Completing the square for a hindered plane rotor

(a) A plane rotor has H = −d²/dθ² + V with V = −2 cos θ − 9 cos 2θ, on 2π-periodic functions and in units of its rotational constant. E₀ is its lowest energy among states odd in θ. Bound E₀ from below by factorizing H, and from above by a trial state.
(b) As in (a), with V = −9 cos θ − 9 cos 2θ.

Bounds are rounded outwards (lower ones down, upper ones up). Gaps, and the percentages by which bounds miss, come from the rounded numbers as printed.

(a) Writing ψ = f(θ) sin θ turns H into −∇² + V on f, where ∇²f = f″ + 2f′ cot θ, with weight sin²θ, and V gains the constant 1. With c = cos θ ∈ [−1, 1] and the constant 1 included, V = −18c² − 2c + 10.

For real W(θ), integrating ‖f′ + Wf‖² by parts gives H = A†A + U, with A = d/dθ + W and U = V + div W − W², where div W = W′ + 2W cot θ. As A†A ≥ 0, E₀ ≥ inf U, and a number lies under U if the difference can be written with no negative term.

With W = ac sin θ, U = a²c⁴ + (−a² + 4a − 18)c² − 2c + 10 − a, and inf U is largest near a = 3.69. For W = 4c sin θ,
  div W = 16c² − 4 and W² = 16c² − 16c⁴
  U = 16c⁴ − 18c² − 2c + 6
  U + 3/5 = 16c⁴ − 18c² − 2c + 33/5 = 16(c² − 3/5)² + (6/5)(c − 5/6)² + 1/150 ≥ 0
so E₀ ≥ −3/5 = −0.6.

Upper bound. The mean energy of any trial state is at least E₀. Take f = 1 + 4c, so that f′ = −4 sin θ. Averaging over the normalized measure, ⟨cⁿ⁺²⟩/⟨cⁿ⟩ = (n + 1)/(n + 4) and odd moments vanish, so ⟨c²⟩ = 1/4 and ⟨c⁴⟩ = 1/8. Then
  norm = ⟨16c² + 8c + 1⟩ = 4 + 1 = 5
  kinetic = ⟨−16c² + 16⟩ = −4 + 16 = 12
  potential = ⟨−288c⁴ − 176c³ + 126c² + 78c + 10⟩ = −36 + 63/2 + 10 = 11/2
and E₀ ≤ (12 + 11/2)/5 = 7/2 = 3.5.

A more flexible state does better. Take f = 1 + 5c + 10c², so that f′ = (−20c − 5) sin θ. With ⟨c⁶⟩ = 5/64 as well,
  norm = ⟨100c⁴ + 100c³ + 45c² + 10c + 1⟩ = 25/2 + 45/4 + 1 = 99/4
  kinetic = ⟨−400c⁴ − 200c³ + 375c² + 200c + 25⟩ = −50 + 375/4 + 25 = 275/4
  potential = ⟨−1800c⁶ − 2000c⁵ − 10c⁴ + 730c³ + 412c² + 98c + 10⟩ = −1125/8 − 5/4 + 103 + 10 = −231/8
and E₀ ≤ (275/4 − 231/8)/(99/4) = 29/18 < 1.62.

So −0.60 ≤ E₀ ≤ 1.62, a gap of 19% of the height above the bottom of the well (11.7). Numerically (uncertified) E₀ ≈ 0.702. On the same scale the lower bound misses it by 11%, and the upper bounds 3.50 and 1.62 by 24% and 7.8%. In the numerical state, ⟨A†A⟩ makes up 26% of E₀ + 3/5 and ⟨U + 3/5⟩ the other 74%.

(b) With c = cos θ ∈ [−1, 1] and the constant 1 included, V = −18c² − 9c + 10.

With W = ac sin θ, U = a²c⁴ + (−a² + 4a − 18)c² − 9c + 10 − a, and inf U is largest near a = 4.17. For W = 4c sin θ,
  div W = 16c² − 4 and W² = 16c² − 16c⁴
  U = 16c⁴ − 18c² − 9c + 6
  U + 51/8 = 16c⁴ − 18c² − 9c + 99/8 = 16(c² − 3/4)² + 6(c − 3/4)² ≥ 0
so E₀ ≥ −51/8 > −6.38.

With W = (bc + a) sin θ, U = b²c⁴ + 2abc³ + (a² − b² + 4b − 18)c² + (−2ab + 3a − 9)c − a² − b + 10, and inf U is largest near a = 3.07 and b = 1.00. For W = (c + 3) sin θ,
  div W = 4c² + 9c − 1 and W² = −c⁴ − 6c³ − 8c² + 6c + 9
  U = c⁴ + 6c³ − 6c² − 6c
  U + 21/4 = c⁴ + 6c³ − 6c² − 6c + 21/4 = (c − 7/8)²[(c + 1)(c + 27/4) + 3/64] + (189/4096 − 5c/128) ≥ 0
so E₀ ≥ −21/4 = −5.25.

Upper bound. Take f = 1 + 2c, so that f′ = −2 sin θ. Averaging over the normalized measure, ⟨cⁿ⁺²⟩/⟨cⁿ⟩ = (n + 1)/(n + 4) and odd moments vanish, so ⟨c²⟩ = 1/4 and ⟨c⁴⟩ = 1/8. Then
  norm = ⟨4c² + 4c + 1⟩ = 1 + 1 = 2
  kinetic = ⟨−4c² + 4⟩ = −1 + 4 = 3
  potential = ⟨−72c⁴ − 108c³ − 14c² + 31c + 10⟩ = −9 − 7/2 + 10 = −5/2
and E₀ ≤ (3 − 5/2)/2 = 1/4 = 0.25.

A more flexible state does better. Take f = 1 + 10c + 14c², so that f′ = (−28c − 10) sin θ. With ⟨c⁶⟩ = 5/64 as well,
  norm = ⟨196c⁴ + 280c³ + 128c² + 20c + 1⟩ = 49/2 + 32 + 1 = 115/2
  kinetic = ⟨−784c⁴ − 560c³ + 684c² + 560c + 100⟩ = −98 + 171 + 100 = 173
  potential = ⟨−3528c⁶ − 6804c⁵ − 2864c⁴ + 1288c³ + 1082c² + 191c + 10⟩ = −2205/8 − 358 + 541/2 + 10 = −2825/8
and E₀ ≤ (173 − 2825/8)/(115/2) = −1441/460 < −3.13.

So −5.25 ≤ E₀ ≤ −3.13, a gap of 16% of the height above the bottom of the well (13.1). Numerically (uncertified) E₀ ≈ −4.928. On the same scale the lower bounds −6.38 and −5.25 miss it by 11% and 2.5%, and the upper bounds 0.25 and −3.13 by 40% and 14%. In the numerical state, and for the last W, ⟨A†A⟩ makes up 9% of E₀ + 21/4 and ⟨U + 21/4⟩ the other 91%.